Order of two Bloch levels at Γ in an orthorhombic lattice with space group Pmn2₁

A particle in the infinite continuum has H = −∇² + V, with

V = −0.2 C₁ + 0.2 C₂ − 0.2 C₃ + 0.1 C₄
C₁ = cos y
C₂ = cos x sin y
C₃ = sin y cos z
C₄ = cos x sin z

The coordinates are the phases bᵢ·r of the cell's reciprocal basis, so ∇² = ∂x² + 0.75∂y² + 1.25∂z², with energies in units of ħ²b₁²/2m. Reciprocal vectors G = (h, j, l) have integer entries, and |G|² = h² + 0.75j² + 1.25l².

At Bloch vector k = (0, 0, 0), sector A is even under (x, y, z) → (−x, y, z), and odd under (x + π, −y, z + π). Sector B is even under (−x, y, z) and (−x + π, −y, z + π). Bound their lowest levels, E_A and E_B, and Δ = E_B − E_A.

Bounds are rounded outwards (lower ones down, upper ones up). Percentages and bounds on Δ come from the printed numbers.

Term by term V ≥ −(0.2×1 + 0.2×1 + 0.2×1 + 0.1×1) = −0.7, and subdividing the cell proves V ≥ v = −0.474.

Sector A has symmetrized waves of kinetic energy 0.75, 1, 1.25, …, of which twelve are needed.

function | kinetic energy t | mean square
f₁ = sin y | 0.75 | 1/2
f₂ = cos x | 1 | 1/2
f₃ = cos z | 1.25 | 1/2
f₄ = sin z | 1.25 | 1/2
f₅ = cos x cos y | 1.75 | 1/4
f₆ = cos x sin y sin z | 3 | 1/8
f₇ = cos x sin y cos z | 3 | 1/8
f₈ = sin 2y | 3 | 1/2
f₉ = cos x cos 2y | 4 | 1/4
f₁₀ = cos 2y cos z | 4.25 | 1/4
f₁₁ = cos 2x sin y | 4.75 | 1/4
f₁₂ = cos 2x sin z | 5.25 | 1/4

C₁f₁ = (1/2) f₈
C₂f₁ = (1/2) f₂ − (1/2) f₉
C₃f₁ = (1/2) f₃ − (1/2) f₁₀
C₄f₁ = f₆
Vf₁ = 0.1 f₂ − 0.1 f₃ + 0.1 f₆ − 0.1 f₈ − 0.1 f₉ + 0.1 f₁₀
C₁f₂ = f₅
C₂f₂ = (1/2) f₁ + (1/2) f₁₁
C₃f₂ = f₇
C₄f₂ = (1/2) f₄ + (1/2) f₁₂
Vf₂ = 0.1 f₁ + 0.05 f₄ − 0.2 f₅ − 0.2 f₇ + 0.1 f₁₁ + 0.05 f₁₂

So f₁ has energy θ = 0.75, and squared couplings (after normalization) w₂ = 0.1² = 0.01, w₃ = 0.1² = 0.01, w₆ = 0.1²/4 = 0.0025, w₈ = 0.1² = 0.01, w₉ = 0.1²/2 = 0.005 and w₁₀ = 0.1²/2 = 0.005. Orthogonal to f₁ and f₂, H ≥ t + v ≥ 1.25 − 0.474 = 0.776. So E = 0.636 is a lower bound if the Schur complement of H − E on f₁ and f₂ is nonnegative. Each other function lowers that by at most the product of its couplings over t + v − E, which leaves 1/2 × [[a, b], [b, c]], with
a = 0.114 − 0.01/0.14 − 0.0125/1.89 − 0.005/2.89 − 0.005/3.14 ≥ 0.0326
c = 0.364 − 0.0025/0.14 − 0.02/0.64 − 0.01/1.89 − 0.005/3.64 − 0.00125/4.14 ≥ 0.3079
b = 0.1
As a > 0 and ac ≥ b², E_A ≥ 0.636. From above, f₁ + u f₂ has energy (0.75 + 0.2 u + u²)/(1 + u²), and u = −0.35 gives E_A ≤ 0.715.

Sector B starts at t = 0, 0.75, 1.75, …, of which nine are needed.

function | t | mean square
g₁ = 1 | 0 | 1
g₂ = cos y | 0.75 | 1/2
g₃ = cos x sin y | 1.75 | 1/4
g₄ = sin y cos z | 2 | 1/4
g₅ = cos x sin z | 2.25 | 1/4
g₆ = cos x cos y sin z | 3 | 1/8
g₇ = cos 2y | 3 | 1/2
g₈ = cos x sin 2y | 4 | 1/4
g₉ = sin 2y cos z | 4.25 | 1/4

C₁g₁ = g₂
C₂g₁ = g₃
C₃g₁ = g₄
C₄g₁ = g₅
Vg₁ = −0.2 g₂ + 0.2 g₃ − 0.2 g₄ + 0.1 g₅
C₁g₂ = (1/2) g₁ + (1/2) g₇
C₂g₂ = (1/2) g₈
C₃g₂ = (1/2) g₉
C₄g₂ = g₆
Vg₂ = −0.1 g₁ + 0.1 g₆ − 0.1 g₇ + 0.1 g₈ − 0.1 g₉

Here θ = 0, and w₂ = 0.2²/2 = 0.02, w₃ = 0.2²/4 = 0.01, w₄ = 0.2²/4 = 0.01 and w₅ = 0.1²/4 = 0.0025. Keeping g₁ and g₂, with E = −0.0409 below 1.75 − 0.474:
a = 0.0409 − 0.01/1.3169 − 0.01/1.5669 − 0.0025/1.8169 ≥ 0.02554
c = 0.39545 − 0.00625/2.5669 − 0.0025/3.5669 − 0.0025/3.8169 ≥ 0.39165
b = −0.1
As a > 0 and ac ≥ b², E_B ≥ −0.0409. From above, g₁ + u g₂ has energy (−0.2 u + 0.375 u²)/(1 + 0.5 u²), and u = 0.26 gives E_B ≤ −0.0257.

So far −0.7559 ≤ Δ ≤ −0.6617, which already puts B lower. Now let P project on a sector's n functions of least kinetic energy, listed above or not. Ritz's upper bound ignores the rest. Schur's lower bound keeps the couplings to them, but lowers V to −0.474 among them. Aronszajn's lowers W = V + 0.474 ≥ 0 to WP(PWP)⁻¹PW, and also bounds the second level, which Temple's inequality needs.

sector | n | Ritz (upper) | Schur | Aronszajn | Temple | (upper − best lower)/splitting | time
A | 1 | 0.75 | 0.48 | 0.50 | no bound | 35% | 4 ms
A | 4 | 0.699 | 0.683 | 0.684 | 0.602 | 2.1% | 5 ms
A | 10 | 0.6896 | 0.6865 | 0.6865 | 0.6592 | 0.43% | 5 ms
A | 24 | 0.686921 | 0.686908 | 0.686908 | 0.686650 | 0.0018% | 6 ms
B | 1 | 0.000 | −0.073 | −0.064 | −0.117 | 8.8% | 4 ms
B | 3 | −0.0312 | −0.0390 | −0.0389 | −0.0475 | 1.1% | 4 ms
B | 7 | −0.03706 | −0.03737 | −0.03736 | −0.03831 | 0.041% | 4 ms
B | 17 | −0.037309 | −0.037328 | −0.037328 | −0.037425 | 0.0026% | 5 ms
B | 40 | −0.03732582 | −0.03732585 | −0.03732585 | −0.03732607 | 4.1×10⁻⁶% | 7 ms

Hence −0.72424685 ≤ Δ ≤ −0.72423382, and B is lower. Among all the levels at this k (uncertified), E_A is band 2 and E_B is band 1.

First-order perturbation theory gives Δ = −0.75. Second order gives 0.75 − 0.01/0.25 − 0.01/0.5 − 0.0125/2.25 − 0.005/3.25 − 0.005/3.5 ≈ 0.6815 for A, which is provably too low, by about 0.75% of |Δ|. For B it gives 0 − 0.02/0.75 − 0.01/1.75 − 0.01/2 − 0.0025/2.25 ≈ −0.0385, which is provably too low, by about 0.16% of |Δ|.

Against E_A ≈ 0.686909 (from a more precise calculation), at n = 10 the Ritz value, 0.689530, is 0.002621 too high and the Schur bound, 0.686522, is 0.000387 too low. The omitted part of the state has mean kinetic energy 4.2 and mean potential −0.03 (uncertified), where the bound assumes −0.474. Giving every omitted function the least of their kinetic energies, 4, makes the Schur bound 0.686295, which multiplies its error by 1.6. Using the floor −0.7 instead makes the Schur bound 0.686278, which multiplies its error by 1.6.